A Delsarte–Yudin test of an extended cyclic code of length 52 and dimension 9 over GF(2) as a ground state of 1/(r² + 1) on S⁵¹

N = 512 classical particles lie on the unit sphere in ℝ⁵², and r is the chord between two. The energy E sums 1/(r² + 1) over all 130816 pairs, and E₀ is its minimum. The candidate is the sequences of length 51 over GF(2) that obey the linear recurrence with characteristic polynomial z⁹ + z⁷ + z⁵ + 1, each followed by its sum, with each symbol replaced by ±1 and the whole vector normalized.

Bounds are rounded outwards (lower ones down, upper ones up). Unlike other decimals, differences from a bound (also as percentages) use its printed value.

Words that differ in w places have the inner product 1 − (1/26)w. The code is linear, and listing it gives each word's partners as 51 at w = 20, 204 at w = 24, 204 at w = 28, 51 at w = 32, 1 at w = 52.

With t = x·y = 1 − r²/2, a pair has f(t) = 1/(3 − 2t). The zonal polynomials of S⁵¹ are P₁ = t, P₂ = (52t² − 1)/51, P₃ = (18t³ − t)/17, P₄ = (1008t⁴ − 108t² + 1)/901, … Decimals are calculated from unrounded values, and then rounded.
t | partners n | f | P₂ | P₃ | P₄
−1 | 1 | 1/5 | 1 | −1 | 1
−3/13 | 51 | 13/45 | 23/663 | 21/37349 | −0.0021007
−1/13 | 204 | 13/41 | −3/221 | 151/37349 | 0.00043978
1/13 | 204 | 13/37 | −3/221 | −151/37349 | 0.00043978
3/13 | 51 | 13/33 | 23/663 | −21/37349 | −0.0021007
So E/N = ½ Σ n f = 42897983/500610. The candidate's structure factors S_k = 1 + Σ n P_k are S₁ = 0, S₂ = 0, S₃ = 0, S₄ = 1.9652, so it's a 3-design. Any configuration's S_k are sums of squares, and for h = Σ c_k P_k,
2E/N = 512c₀ − h(1) + Σ n (f − h) + Σ_(k≥1) c_k S_k.
A bound needs h ≤ f and c₁, c₂, … ≥ 0.

In an ideal 3-design, the 511 partners would have Σt = −1, Σt² = 115/13, Σt³ = −1. Gauss quadrature puts them at the roots of 117t² + 13t − 2, that is at −0.1976, 0.0865, with weights 159.1, 351.9. Let h touch f nearby. The divided differences of f at −1/5, −1/5, 1/10, 1/10 are
order 0: 5/17, 5/17, 5/14, 5/14
order 1: 50/289, 25/119, 25/98
order 2: 250/2023, 125/833
order 3: 1250/14161
Newton's products expand as
t + 1/5 = 1/5 + P₁
(t + 1/5)² = 77/1300 + (2/5) P₁ + (51/52) P₂
(t + 1/5)²(t − 1/10) = 23/13000 + (1/18) P₁ + (153/520) P₂ + (17/18) P₃
So h = 247565/736372 + (28975/127449) P₁ + (375/2548) P₂ + (625/7497) P₃. The slack f − h = (1250/14161)(t + 1/5)²(t − 1/10)²/(3/2 − t) is nonnegative on [−1, 1). Hence E₀/N ≥ (512c₀ − h(1))/2 = (512 × 247565/736372 − 11245/14161)/2, and
85.6690 ≤ E₀/N ≤ 85.6915.

These bounds differ by 0.0225, which is 10% of the 0.222 saved over random positions. Of the slack, 61.0% comes from t = −1, 0.6% from t = −3/13, 12.1% from t = −1/13, 1.2% from t = 1/13 and 25.1% from t = 3/13.

Lower degrees give 85.05 (degree 1, contacts at −0.002) and 85.45 (degree 2, contacts at −1, 0.015).